Eight spin-½ electrons on Haldane's sphere at 2l = 6 with softened Coulomb repulsion, total spin 2

N = 8 spin-½ electrons share the 7 orbitals of one Landau level on a sphere, a finite shell with l = 3. That is one flux quantum below the value 2l = N − 1 of the ferromagnetic ν = 1 state. With n_m the number of pairs of angular momentum 2l − m (spin triplets for odd m, singlets otherwise), and Haldane's pseudopotentials V_m as coefficients,
H = 0.2968 n₀ + 0.2719 n₁ + 0.2546 n₂ + 0.2425 n₃ + 0.2344 n₄ + 0.2293 n₅ + 0.2269 n₆.
These are the rounded values for 1/√(r² + 9) (in units of e²/εℓ) in the n = 0 Landau level, with r the chord in magnetic lengths ℓ and radius √3. There is no neutralizing background. Bound the lowest energy E with total spin S = 2.

After allowing for any numerical error, bounds are rounded outwards (lower ones down, upper ones up), and the certificate's constant down. Gaps come from the printed numbers.

The 7 numbers n_m ≥ 0 sum to 28, of which S(S + 1)/2 + 3N(N − 2)/8 = 21 are triplets. Spread evenly over the pair states they give 7.2635, the mean energy of all 140 states with S = S_z = 2. The best S = 2 vector in 17 occupation states (9 ms) gives E ≤ 7.2088. Gaps to the upper bound are given as shares of the 0.0547 gained below that mean.

Minimizing ⟨H⟩ over mean n_m, under conditions that every state obeys, bounds E from below. The rank-k density multipole has the square G_k = 8 + 2 Σ R_k(m) n_m ≥ 0, where the 6j symbol in R_k(m) = 7(−1)^m{3 3 6−m; 3 3 k} makes it a polynomial in x = (6 − m)(7 − m)/24 − 1: R₁ = x, R₂ = (24 x² + x − 8)/15. The spin density gives G′_k = 24 + 2 (Σ_triplet − 3 Σ_singlet) R_k n_m ≥ 0. The six holes form h_m = n_m − (1/7) w_m ≥ 0 pairs in a channel of w_m states, so n₀ ≥ 13/7, n₁ ≥ 33/7, n₂ ≥ 9/7 and so on.
With G₁ alone, the minimum 7.1752 has n₁ = 92/9, n₂ = 7 and n₃ = 97/9, where R₁ ≈ 0.250, −0.167, −0.500 and G₁ = 0.
With G₁ and G₂ alone, the minimum 7.1976 has n₁ = 14.25, n₂ = 6.75, n₅ = 6.75 and n₆ = 0.25, where R₂ ≈ −0.417, −0.500, 0.750, 1.000 and G₁ = G₂ = 0.
With G₁, …, G₃ alone, the minimum 7.1996 has n₀ = 6/7, n₁ = 43/3, n₃ = 20/3, n₄ = 5 and n₆ = 8/7, where R₃ ≈ 0.167, −0.500, 0.500, 0.167, −1.000 and G₁ = G₂ = G₃ = 0.
Each row gives the bound, and the multipole that its minimum violates most (relative to its constant term), both from unrounded n_m.
conditions | E ≥ | gap | worst multipole | time
G_k, k ≤ 1 | 7.1752 | 61% | G₂ = −11 | <1 ms
G_k, k ≤ 2 | 7.1976 | 20% | G₃ = −11 | <1 ms
G_k, k ≤ 3 | 7.1996 | 17% | G₄ = −4.2 | <1 ms
G_k, k ≤ 4 | 7.1996 | 17% | G′₂ = −7.0 | <1 ms
G_k, k ≤ 5 | 7.1996 | 17% | G′₂ = −2.0 | <1 ms
all G_k, G′_k | 7.1996 | 17% | all ≥ 0 | 1 ms
+ holes | 7.2002 | 16% | all ≥ 0 | 2 ms
Onsager's choice, subtracting the potential's own multipole expansion, gives 7.1988 (gap 18%).

A rounded certificate for the full linear program subtracts
0.02027 G₁ + 0.00201 G₂ + 0.00134 h₀ + 0.00016 h₄ + 0.00004 h₆ + 0.00007 (triplets − 21)
from H, leaving the constant −0.174162 and pair energies ≥ 0.263366. So E ≥ 28·0.263366 − 0.174162 ≥ 7.2000. The best trial state's excess of 0.0088 over that sits, by unrounded values, in G₂ (78%) and h₀ (19%), with the other 3% in smaller terms. The unrounded certificate, which isn't printed, proves the stronger 7.2002.

For cubic O, O†O + OO† has no three-body part, so it constrains the n_m too. Its positivity for O = a†a†a† (T1: 13 blocks up to 2×2, 20 ms) gives 7.2005 (gap 15%). Adding O = a†a†a (T2: 19 blocks up to 7×7, 60 ms) gives 7.2012 (gap 14%). In all, 7.2012 ≤ E ≤ 7.2088, with the lower bound from the run with T2, whose own certificate isn't printed.

The mean n_m at each optimum, and the structure factor from all the unrounded n_m (uncertified):
m | x | spread evenly | linear program | + T1, T2 | best trial
0 | 0.75 | 3.25 | 1.86 | 1.86 | 3.10
1 | 0.25 | 11.00 | 10.57 | 11.03 | 9.43
2 | −0.17 | 2.25 | 4.29 | 3.31 | 2.14
3 | −0.50 | 7.00 | 7.00 | 7.15 | 9.00
4 | −0.75 | 1.25 | 0.71 | 1.55 | 1.19
5 | −0.92 | 3.00 | 3.43 | 2.81 | 2.57
6 | −1.00 | 0.25 | 0.14 | 0.28 | 0.57
G_k/8 for k = 1, …, 6, linear program: 0, 0, 0.38, 0.66, 0.48, 0.20.
+ T1, T2: 0.00, 0.05, 0.37, 0.41, 0.40, 0.42.
Best trial: 0.00, 0.42, 0.75, 0.42, 0.00, 0.42.

The same conditions, spin by spin:
S | E ≥ | E ≤
0 | 7.2020 | 7.2024
1 | 7.2016 | 7.2055
2 | 7.2012 | 7.2088
3 | 7.2024 | 7.2228
No spin is excluded for the ground state. A Zeeman term −B S_z forces S = 3 when B > 0.0216.